The order of the low levels of He₂H³⁺ (triangle with sides R and 3R/2 at 90°, R = 1.25 bohr)

Two electrons move in the continuum around fixed nuclei: H is a distance R from He(1) and He(2) is 3R/2 from it, at an angle of 90°, where R = 1.25. In atomic units Ĥ = h₁ + h₂ + 1/r₁₂, with h = −∇²/2 − 1/r_H − 2/r_He(1) − 2/r_He(2). Energies omit the nuclear repulsion, 2/1.25 + 4/1.875 + 2/2.253 ≈ 4.621. The point group is Cs, with H at (1.25, 0, 0), He(1) at (0.25, −0.75, 0) and He(2) at (−0.88, 0.75, 0). Levels are numbered 1¹A′, 2¹A′, … in each sector. How much of their order can be proved?

Bounds are rounded outwards (lower ones down, upper ones up). Gaps come from the printed numbers.

The states of h below −0.6 are counted by the eigenvalues above 1 of its Birman–Schwinger kernel. Expanding that in 1950 Sturmians, with a bound on the rest, shows that eigenvalue number 30 is at most 0.974, so there are only 29: 19×a′ + 10×a″. Gaussian orbitals |i⟩ approximate those, and 8×a′ + 3×a″ more allow for correlation. Bounds on their residuals prove h ≥ Σ eᵢ|i⟩⟨i| − 0.6(1 − P), where P projects on all 40. These are the main ones used below, with their radius about the centre of charge, their mean inverse distance from each kind of centre (which shows where they sit) and their e:

orbital | √⟨r²⟩ | ⟨1/r_H⟩ | ⟨1/r_He(1)⟩ | ⟨1/r_He(2)⟩ | e
1a′ | 1.08 | 0.82 | 1.70 | 0.81 | −3.996
2a′ | 1.35 | 0.55 | 0.89 | 1.79 | −3.377
3a′ | 1.60 | 1.17 | 0.85 | 0.50 | −2.306
1a″ | 1.77 | 0.57 | 0.67 | 0.57 | −1.957
4a′ | 2.1 | 0.63 | 0.68 | 0.59 | −1.691

Without repulsion a configuration has its bare energy, the sum of its e. A state with an electron outside P is only known to lie above −3.996 − 0.6 = −4.596, a ceiling on every bound from these orbitals. Bazley's projection restores part of the repulsion: by Cauchy–Schwarz, 1/r₁₂ is at least the operator that is (Q r₁₂ Q)⁻¹ on a set Q of configurations and 0 elsewhere, so that replacement lowers every level. Here Q holds all 1600 products, and the true Ĥ in the same space gives upper bounds (27 s). Each gap is relative to the level's distance below the one-electron ion at −3.993.

level | leading configuration (uncertified) | its bare energy | lower | upper | gap
1¹A′ | (1a′)² 83% | −3.996 − 3.996 = −7.992 | −7.140 | −7.106 | 1.1%
1³A′ | 1a′ 2a′ over 99% | −3.996 − 3.377 = −7.373 | −6.838 | −6.826 | 0.42%
2¹A′ | 1a′ 2a′ 78% | −3.996 − 3.377 = −7.373 | −6.461 | −6.392 | 2.9%
3¹A′ | (2a′)² 83% | −3.377 − 3.377 = −6.754 | −5.803 | −5.724 | 4.6%
2³A′ | 1a′ 3a′ 97% | −3.996 − 2.306 = −6.302 | −5.725 | −5.710 | 0.87%
4¹A′ | 1a′ 3a′ 86% | −3.996 − 2.306 = −6.302 | −5.595 | −5.558 | 2.4%
1³A″ | 1a′ 1a″ 97% | −3.996 − 1.957 = −5.953 | −5.413 | −5.401 | 0.85%
1¹A″ | 1a′ 1a″ 93% | −3.996 − 1.957 = −5.953 | −5.343 | −5.319 | 1.8%
3³A′ | 1a′ 4a′ 53% | −3.996 − 1.691 = −5.687 | −5.203 | −5.191 | 1.0%
5¹A′ | 2a′ 3a′ 57% | −3.377 − 2.306 = −5.683 | −5.197 | −5.183 | 1.2%
4³A′ | 2a′ 3a′ 62% | −3.377 − 2.306 = −5.683 | −5.172 | −5.159 | 1.1%

The same calculation puts every other level at −5.122 or above, so exactly 6·1 + 5·3 = 21 states lie lower, counting each level's spin and spatial degeneracy. The proved order is 1¹A′ < 1³A′ < 2¹A′ < {3¹A′, 2³A′} < 4¹A′ < 1³A″ < 1¹A″ < {3³A′, 5¹A′} < 4³A′, with overlapping enclosures in braces.

Separate Temple–Lehmann bounds with correlated Gaussians narrow 1¹A′ to [−7.109153, −7.108996], 1³A′ to [−6.8276275, −6.8275802] and 1³A″ to [−5.403545, −5.402727].

Where one configuration makes up at least half of both a triplet and a singlet of the same symmetry, the best of these enclosures test Hund's rule. The means are those of the pure configuration in each spin:

configuration | levels | ⟨r₁₂⟩ | ⟨1/r₁₂⟩ | singlet − triplet | lower level
1a′ 2a′ | 1³A′, 2¹A′ | 2.01, 1.38 | 0.552, 1.03 | [0.3665802, 0.4356275] | triplet
1a′ 3a′ | 2³A′, 4¹A′ | 1.88, 1.60 | 0.617, 0.839 | [0.115, 0.167] | triplet
1a′ 1a″ | 1³A″, 1¹A″ | 2.01, 1.80 | 0.581, 0.711 | [0.059727, 0.084545] | triplet
2a′ 3a′ | 4³A′, 5¹A′ | 2.17, 2.14 | 0.529, 0.587 | [−0.038, −0.011] | singlet